Six protons and eleven neutrons in the 0h11/2 shell with a Gaussian force: bounds on the lowest T = 5/2 level

Six protons and eleven neutrons occupy one j = 11/2 orbit, a finite basis of 24 states. In MeV,
H = −2 n₀ − 1.72 n₁ − 1.35 n₂ − 1.03 n₃ − 0.81 n₄ − 0.67 n₅ − 0.58 n₆ − 0.54 n₇ − 0.51 n₈ − 0.56 n₉ − 0.54 n₁₀ − 1.26 n₁₁,
where n_J counts the pairs of angular momentum J = 0, …, 11 (isospin 1 for even J, 0 for odd). The pair energies come, scaled and rounded, from an attraction ∝ exp(−r²/μ²) that is the same in all partial waves, with μ = 1 in units of the oscillator length. Bound E, the lowest of the 550 levels with isospin T = 5/2 and any total spin I.

Bounds are rounded outwards (lower ones down, upper ones up), and the certificate's collected terms down. Gaps and percentages come from the printed numbers.

⟨H⟩ depends only on the mean n_J ≥ 0, so minimizing it under any conditions that every state obeys bounds E from below. There are 17·16/2 = 136 pairs, so E ≥ 136·(−2) = −272. Written as a sum over pairs, T² fixes Y = n₀ + n₂ + n₄ + n₆ + n₈ + n₁₀ at T(T + 1)/2 + 3·17·15/8 = 100. These sum rules give −261.92, at n₀ = 100 and n₁ = 36.

The square of the rank-k multipole operator (k = 1, …, 11) can't be negative. Recoupled into pairs, it is G_k = 17 + 2 Σ R_k(J) n_J ≥ 0, with R_k(J) = −12(−1)^J{11/2 11/2 J; 11/2 11/2 k} (a 6j symbol). The isovector one (k ≥ 1) is G′_k = 51 + 2 (Σ_(J even) − 3 Σ_(J odd)) R_k(J) n_J ≥ 0. The seven holes form pairs too. In a channel of w = 2J + 1 (singlet) or 3(2J + 1) (triplet) states, reordering the operators counts h_J = n_J + w(1 − 2·17/24) ≥ 0 of them, so n₀ ≥ 5/4, n₁ ≥ 5/4, n₂ ≥ 25/4, n₃ ≥ 35/12, n₄ ≥ 45/4, n₅ ≥ 55/12, n₆ ≥ 65/4, n₇ ≥ 25/4, n₈ ≥ 85/4, n₉ ≥ 95/12, n₁₀ ≥ 105/4 and n₁₁ ≥ 115/12. The SO(5) quasi-spin Casimir gives n₀ = [(17 − v)(13 − v)/4 + t(t + 1) − 35/4]/12 at seniority v and reduced isospin t. State counting allows (v, t) = (1, 1/2), (3, 3/2), (3, 1/2), (5, 5/2), (5, 3/2) and (7, 5/2), with n₀ = 10/3, 5/2, 9/4, 2, 19/12 and 5/4, so n₀ ≤ 10/3.

Of these 35 inequalities the minimum violates 21. Each step imposes the violated one that raises the bound most. Only the closest runners-up are named, and bounds come from the unrounded minima.
1. G′₁₁ = 51 − (1352078 n₀ + 3432198 n₁ + 817190 n₂ + 1470942 n₃ + 245157 n₄ + 302841 n₅ + 33649 n₆ + 26565 n₇ + 1771 n₈ + 759 n₉ + 23 n₁₀ + 3 n₁₁)/676039 is −332 there. Imposing G′₁₁ ≥ 0 gives E ≥ −137.07, at n₀ ≈ 9.00, n₄ ≈ 91.00 and n₁₁ = 36. In its place, G₃ (which was −243) would give −168.78, G₁₁ (which was −122) would give −173.20 and G₁ (which was −253) would give −187.44.
2. G₁₁ = 17 − (1352078 n₀ − 1144066 n₁ + 817190 n₂ − 490314 n₃ + 245157 n₄ − 100947 n₅ + 33649 n₆ − 8855 n₇ + 1771 n₈ − 253 n₉ + 23 n₁₀ − n₁₁)/676039 is −34.0 there. Imposing G₁₁ ≥ 0 gives E ≥ −120.76, at n₁ ≈ 5.02, n₄ ≈ 65.60, n₆ ≈ 34.40 and n₁₁ ≈ 30.98. In its place, G′₁ (which was −281) would give −126.43, n₉ ≥ 95/12 would give −131.53 and n₃ ≥ 35/12 would give −131.79.
3. G′₂ = 51 + (10010 n₀ − 27510 n₁ + 7562 n₂ − 15990 n₃ + 2690 n₄ + 210 n₅ − 2590 n₆ + 13314 n₇ − 5110 n₈ + 12090 n₉ − 550 n₁₀ − 18150 n₁₁)/5005 is −71.5 there. Imposing G′₂ ≥ 0 gives E ≥ −114.41, at n₁ ≈ 4.96, n₄ ≈ 70.32, n₇ ≈ 8.64, n₁₀ ≈ 29.68 and n₁₁ ≈ 22.41. In its place, n₉ ≥ 95/12 would give −115.22.
4. G′₄ = 51 + (6006 n₀ − 12978 n₁ + 1614 n₂ + 3174 n₃ − 2593 n₄ + 7035 n₅ − 525 n₆ − 4977 n₇ + 2373 n₈ − 999 n₉ − 2871 n₁₀ − 3267 n₁₁)/3003 is −98.2 there. Imposing G′₄ ≥ 0 gives E ≥ −109.14, at n₁ ≈ 3.40, n₄ ≈ 65.84, n₅ ≈ 18.42, n₆ ≈ 32.61, n₁₀ ≈ 1.55 and n₁₁ ≈ 14.18. In its place, G₄ (which was −52) would give −110.72.
5. Imposing n₇ ≥ 25/4 gives E ≥ −108.38, at n₀ ≈ 3.78, n₁ ≈ 3.88, n₄ ≈ 42.02, n₅ ≈ 12.38, n₆ ≈ 54.20, n₇ = 25/4 and n₁₁ ≈ 13.49. In its place, G₄ (which was −51) would give −108.66.
6. G′₉ = 51 − (646646 n₀ + 501942 n₁ − 260338 n₂ − 761634 n₃ + 35853 n₄ + 748125 n₅ + 250705 n₆ + 432537 n₇ + 53767 n₈ + 38919 n₉ + 1859 n₁₀ + 363 n₁₁)/323323 is −46.3 there. Imposing G′₉ ≥ 0 gives E ≥ −107.91, at n₀ ≈ 0.125, n₁ ≈ 3.70, n₃ ≈ 0.697, n₄ ≈ 69.41, n₅ ≈ 11.02, n₇ = 25/4, n₈ ≈ 30.47 and n₁₁ ≈ 14.33. In its place, n₂ ≥ 25/4 would give −108.02.
7. Imposing n₉ ≥ 95/12 gives E ≥ −107.57, at n₀ ≈ 3.56, n₁ ≈ 4.72, n₄ ≈ 48.81, n₅ ≈ 2.88, n₆ ≈ 11.89, n₇ = 25/4, n₈ ≈ 35.75, n₉ = 95/12 and n₁₁ ≈ 14.24. In its place, n₂ ≥ 25/4 would give −107.64.
8. Imposing n₅ ≥ 55/12 gives E ≥ −106.55, at n₀ ≈ 2.72, n₁ ≈ 4.57, n₄ ≈ 53.86, n₅ = 55/12, n₆ ≈ 8.77, n₇ = 25/4, n₈ ≈ 34.66, n₉ = 95/12 and n₁₁ ≈ 12.68. In its place, n₂ ≥ 25/4 would give −107.32.
9. Imposing n₃ ≥ 35/12 gives E ≥ −105.73, at n₀ ≈ 2.75, n₁ ≈ 3.32, n₃ = 35/12, n₄ ≈ 51.83, n₅ = 55/12, n₆ ≈ 22.96, n₇ = 25/4, n₈ ≈ 22.47, n₉ = 95/12 and n₁₁ ≈ 11.02. In its place, G₇ (which was −39) would give −106.28.
10. G₉ = 17 − (646646 n₀ − 167314 n₁ − 260338 n₂ + 253878 n₃ + 35853 n₄ − 249375 n₅ + 250705 n₆ − 144179 n₇ + 53767 n₈ − 12973 n₉ + 1859 n₁₀ − 121 n₁₁)/323323 is −9.72 there. Imposing G₉ ≥ 0 gives E ≥ −105.50, at n₀ ≈ 1.84, n₁ ≈ 3.32, n₃ = 35/12, n₄ ≈ 58.52, n₅ = 55/12, n₆ ≈ 10.35, n₇ = 25/4, n₈ ≈ 29.29, n₉ = 95/12 and n₁₁ ≈ 11.02. In its place, n₂ ≥ 25/4 would give −105.53.
11. G₇ = 17 − (461890 n₀ + 100130 n₁ − 204782 n₂ − 132430 n₃ + 127585 n₄ + 135185 n₅ − 114855 n₆ − 107031 n₇ + 182055 n₈ − 102985 n₉ + 27775 n₁₀ − 3025 n₁₁)/230945 is −32.8 there. Imposing G₇ ≥ 0 gives E ≥ −105.27, at n₁ ≈ 3.32, n₂ ≈ 6.89, n₃ = 35/12, n₄ ≈ 43.58, n₅ = 55/12, n₆ ≈ 26.33, n₇ = 25/4, n₈ ≈ 20.16, n₉ = 95/12, n₁₀ ≈ 3.04 and n₁₁ ≈ 11.02. In its place, n₂ ≥ 25/4 would give −105.30.
12. G₁ = 17 − (286 n₀ + 278 n₁ + 262 n₂ + 238 n₃ + 206 n₄ + 166 n₅ + 118 n₆ + 62 n₇ − 2 n₈ − 74 n₉ − 154 n₁₀ − 242 n₁₁)/143 is −73.2 there. Imposing G₁ ≥ 0 gives E ≥ −105.19, at n₀ ≈ 5.08, n₁ ≈ 3.32, n₂ ≈ 7.16, n₃ = 35/12, n₄ ≈ 15.82, n₅ = 55/12, n₆ ≈ 18.00, n₇ = 25/4, n₈ ≈ 16.52, n₉ = 95/12, n₁₀ ≈ 37.42 and n₁₁ ≈ 11.02. In its place, G₁₀ (which was −32) would give −105.21.
13. G₃ = 17 − (6006 n₀ + 4998 n₁ + 3198 n₂ + 1006 n₃ − 1058 n₄ − 2450 n₅ − 2730 n₆ − 1722 n₇ + 294 n₈ + 2358 n₉ + 2574 n₁₀ − 2178 n₁₁)/3003 is −9.9 there. Imposing G₃ ≥ 0 gives E ≥ −104.36, at n₀ ≈ 2.32, n₁ ≈ 2.98, n₂ ≈ 15.21, n₃ = 35/12, n₅ = 55/12, n₆ ≈ 37.83, n₇ = 25/4, n₈ ≈ 5.65, n₉ = 95/12, n₁₀ ≈ 38.99 and n₁₁ ≈ 11.36. In its place, G₅ (which was −9.5) would give −104.91.
14. G₅ = 17 − (14586 n₀ + 8466 n₁ − 102 n₂ − 5950 n₃ − 5695 n₄ − 307 n₅ + 4953 n₆ + 4269 n₇ − 2445 n₈ − 5625 n₉ + 4851 n₁₀ − 1089 n₁₁)/7293 is −33.9 there. Imposing G₅ ≥ 0 gives E ≥ −103.15, at n₀ ≈ 3.75, n₁ ≈ 2.07, n₂ ≈ 6.35, n₃ = 35/12, n₄ ≈ 20.07, n₅ = 55/12, n₆ ≈ 17.88, n₇ = 25/4, n₈ ≈ 16.99, n₉ = 95/12, n₁₀ ≈ 34.95 and n₁₁ ≈ 12.26. In its place, n₈ ≥ 85/4 would give −103.31.
15. Imposing n₈ ≥ 85/4 gives E ≥ −102.93, at n₀ ≈ 3.75, n₁ ≈ 2.07, n₂ ≈ 7.33, n₃ = 35/12, n₄ ≈ 16.67, n₅ = 55/12, n₆ ≈ 18.49, n₇ = 25/4, n₈ = 85/4, n₉ = 95/12, n₁₀ ≈ 32.50 and n₁₁ ≈ 12.26. In its place, G₄ (which was −5.4) would give −103.02.
16. Imposing n₀ ≤ 10/3 gives E ≥ −102.84, at n₀ = 10/3, n₁ ≈ 2.07, n₂ ≈ 8.25, n₃ = 35/12, n₄ ≈ 15.85, n₅ = 55/12, n₆ ≈ 18.88, n₇ = 25/4, n₈ = 85/4, n₉ = 95/12, n₁₀ ≈ 32.44 and n₁₁ ≈ 12.27.
Now all 35 hold, and G′₁₁, G′₂, G′₄, G′₉, G₉ and G₇ are no longer tight. For a certificate, subtract the conditions with rounded multipliers, collect terms, and give all 136 pairs the lowest coefficient:
H ≥ H − 0.2907 G₁₁ − 1.0843 h₇ − 1.0907 h₉ − 0.97273 h₅ − 0.67509 h₃ − 0.15314 G₁ − 0.15067 G₃ − 0.026762 G₅ − 0.05236 h₈ − 0.19951 (10/3 − n₀) − 1.0745 (Y − 100)
≥ 119.17493 − 1.63245 n₀ − 1.63241 n₁ − 1.63245 n₂ − 1.63242 n₃ − 1.63246 n₄ − 1.63242 n₅ − 1.63247 n₆ − 1.63245 n₇ − 1.63247 n₈ − 1.63239 n₉ − 1.63247 n₁₀ − 1.63244 n₁₁
≥ 119.17493 − 136·1.63247 ≥ −102.85. The unrounded certificate, which isn't printed, proves the stronger −102.84.
Leaving out one group at a time, the linear program falls to −107.95 without the odd-rank G_k, to −106.12 without the hole pairs and to −102.93 without seniority, and can spare the G′_k or the even-rank G_k.

Trial states in this sector bound E from above. The one of seniority 1, with n_J ≈ 3.33, 1.38, 7.44, 3.23, 13.38, 5.08, 19.33, 6.92, 25.28, 8.77, 31.23, 10.62, gives E ≤ −99.65. The best T = 5/2 vector in 599 determinants (0.2 s), with n_J ≈ 2.86, 1.53, 8.04, 3.42, 13.94, 5.00, 19.12, 6.55, 24.47, 8.30, 31.58, 11.20, gives E ≤ −100.27. The best vector's excess of 2.58 MeV over −102.85 comes from the certificate's terms (multiplier times value in the unrounded state), led by 1.0907·0.387 for h₉ (16%), 0.2907·1.41 for G₁₁ (16%), 0.97273·0.415 for h₅ (16%), 0.67509·0.498 for h₃ (13%) and 1.0843·0.298 for h₇ (13%).

For O of the form a†a†a† (T1) or a†a†a (T2), the three-body terms of O†O + OO† ≥ 0 cancel, which leaves 61 matrix conditions on the n_J, of size ≤ 12. Step 16 violates 15, above all T2 at rank 5/2 and isospin 1/2. That one implies −45 n₀ − 41 n₁ + n₂ + 29 n₃ + 23 n₄ + 19 n₅ − 8 n₆ − 9 n₇ + 46 n₈ + 21 n₉ − 46 n₁₀ + 17 n₁₁ ≥ 0, where step 16 has −38, and this cut alone gives −102.81. With all 61, a minimum (uncertified) has n_J ≈ 3.14, 2.05, 8.30, 3.25, 14.38, 4.62, 18.99, 6.25, 23.81, 7.92, 31.37, 11.92.
conditions | E ≥ | gap | time
sum rules | −261.92 | 5231% | <1 ms
linear program | −102.84 | 83% | 8 ms
+ T1 | −102.84 | 83% | 40 ms
+ T2 | −102.03 | 57% | 0.1 s
Gaps to the upper bound are shares of the 3.09 MeV of binding below −97.18, the mean energy of all T = 5/2 states. So −102.03 ≤ E ≤ −100.27 MeV, with the lower bound from the T2 row, whose own certificate isn't printed.

At fixed I, Σ J(J + 1) n_J is fixed too, and each spin gets its own two lower bounds and upper bound. Here are eight of them.
I | levels | linear program | + T1, T2 | E ≤
1/2 | 9 | −102.619 | −101.727 | −99.227
3/2 | 18 | −102.656 | −101.810 | −99.216
5/2 | 26 | −102.635 | −101.785 | −99.194
7/2 | 33 | −102.605 | −101.750 | −99.580
9/2 | 38 | −102.566 | −101.704 | −99.469
11/2 | 42 | −102.685 | −101.820 | −100.277
13/2 | 44 | −102.464 | −101.582 | −99.704
15/2 | 45 | −102.399 | −101.505 | −99.684
The lowest T = 5/2 level lies at or below −100.277. Run on all 24 possible spins, listed or not, the linear program leaves I ≤ 39/2 for it, the least bound among the rest being −100.093 at I = 41/2. Adding T1 and T2 leaves I ≤ 29/2, the least bound among the rest being −100.261 at I = 31/2. The least of all the spins' bounds, at I = 11/2, sharpens the result to E ≥ −101.820 MeV.